Classical spins with pseudo-dipolar terms on the trillium lattice, with J₁, P₂ and J₃

The infinite trillium lattice has sites (2,1,−1), (0,0,0), (−1,2,1), (1,−1,2), repeated with periods (4,0,0), (0,4,0) and (0,0,4), with metric R² = x² + y² + z². Each site has a classical unit vector S in three dimensions, and each pair of class 1 has the energy J₁ S·S′, each pair of class 2 has the energy P₂(n·S)(n·S′) and each pair of class 3 has the energy J₃ S·S′. For the separation (x, y, z) from S to S′, n is the shortest integer vector along it.

class | R² | example | pairs per site
1 | 6 | (2,1,−1) to (0,0,0) | 3
2 | 14 | (0,0,0) to (3,2,1) | 6
3 | 16 | (0,0,0) to (4,0,0) | 3

Bound the ground-state energy per site, E₀, for (J₁, P₂, J₃) = (−3, 1, −1), (1, −2, −1), (1, −1, 2) and (−1, 2, 1).

Decimal bounds are rounded outwards (lower ones down, upper ones up). Gaps come from the printed bounds.

The Luttinger–Tisza method relaxes |S| = 1 on every site to ⟨|S|²⟩ = 1 on average. The energy is then a quadratic form in Fourier modes, so E₀ ≥ min λ(k), where λ is the lowest eigenvalue of Λ = ½ Σ M e^(ik·r), summed over the separations r from one sublattice to another, with M the matrix of a bond S·MS′. Here k·r = ux + vy + wz, and the sublattices are those of (0,0,0), (1,−1,2), (2,1,−1) and (−1,2,1). The entries of Λ are too long to list.

Symmetric points of the zone, with some exact eigenvalues, are:
k₁ = (0°, 0°, 0°): 3J₃ − J₁ − 24P₂, 3J₃ − J₁ − 6P₂ (×2), 3J₃ − J₁ − 2P₂ (×3), and six more
k₂ = (45°, 0°, 0°)
k₃ = (45°, 45°, 0°): 4P₂ − J₁ − J₃ (×2), and ten more
k₄ = (45°, 45°, 45°): 8P₂ − 3J₃ (×4), and eight more

For (−3, 1, −1), the largest singular value of M is 3 in class 1, 14 in class 2 and 1 in class 3, so term by term E₀ ≥ −3·3 − 6·14 − 3·1 = −96.
In floating point, λ = −24, −19.1377, −30.1346, −7.9282 at the symmetric points. The least found is −30.1353, at k = (42.2°, 42.2°, 0°). A grid of N steps along each reciprocal period misses at most B(2π/N)²/8, where B sums bounds on Λ's second derivatives in those phases. With B = 699/8, the grids N = 8, 64, 8192 (refined only where needed, in interval arithmetic) have the least λ = −30.1346, −30.1353, −30.1353, and so prove E₀ ≥ −36.9, −30.25, −30.1354, in 70 s.
Noncoplanar spins, optimized in the 8-site cell with periods (4,0,0), (0,4,4), (0,4,−4) (directions not listed), have energies per site, coupling by coupling, of (−2.846427, −28.288165, 1) and E ≤ −30.1345. So −30.1354 ≤ E₀ ≤ −30.1345. Relative to the size of the upper bound, the gaps were 219% (terms) and 0.0030% (Luttinger–Tisza).

For (1, −2, −1), the largest singular value of M is 1 in class 1, 28 in class 2 and 1 in class 3, so term by term E₀ ≥ −3·1 − 6·28 − 3·1 = −174.
Here λ = −59.4511, −32.2852, −40.7194, −13 at the symmetric points. The least found is −59.4716, at k = (0.7°, 0.7°, 0.7°). With B = 1329/8, the grids N = 8, 64, 8192 have the least λ = −59.4511, −59.4595, −59.4716, and so prove E₀ ≥ −72.3, −59.66, −59.4717, in 20 s.
Noncoplanar spins with periods (4,0,0), (0,4,0), (0,0,4), pointing along [−141,−980,−141] at (0,0,0); [141,−980,141] at (3,2,1); [−141,−980,141] at (1,3,2); [141,−980,−141] at (2,1,3), have energies (2.8410, −59.2921, −3) and E ≤ −59.4511. So −59.4717 ≤ E₀ ≤ −59.4511. The gaps were 193% (terms) and 0.035% (Luttinger–Tisza).

For (1, −1, 2), the largest singular value of M is 1 in class 1, 14 in class 2 and 2 in class 3, so term by term E₀ ≥ −3·1 − 6·14 − 3·2 = −93.
Here λ = −20.8087, −14.0675, −23.2337, −14 at the symmetric points. The least found is −23.2337, at k₃. With B = 705/8, the grids N = 8, 64, 8192 each have the least λ = −23.23369, and so prove E₀ ≥ −30.1, −23.34, −23.2337, in 20 s.
Noncoplanar spins, optimized in the 8-site cell with periods (4,0,0), (0,4,4), (0,4,−4) (directions not listed), have energies (−0.75446, −20.47923, −2) and E ≤ −23.2336. So −23.2337 ≤ E₀ ≤ −23.2336. The gaps were 300% (terms) and 0.00043% (Luttinger–Tisza, all from the grid and rounding).

For (−1, 2, 1), the largest singular value of M is 1 in class 1, 28 in class 2 and 1 in class 3, so term by term E₀ ≥ −3·1 − 6·28 − 3·1 = −174.
Here λ = −44, −30.2852, −58.5603, −24.8564 at the symmetric points. The least found is −58.5603, at k₃. With B = 1329/8, the grids N = 8, 64, 8192 each have the least λ = −58.56027, and so prove E₀ ≥ −71.4, −58.77, −58.5603, in 20 s.
Noncoplanar spins, optimized in the 8-site cell with periods (4,0,0), (0,4,4), (0,4,−4) (directions not listed), have energies (−0.93411, −56.62615, −1) and E ≤ −58.5602. So −58.5603 ≤ E₀ ≤ −58.5602. The gaps were 197% (terms) and 0.00017% (Luttinger–Tisza, all from the grid and rounding).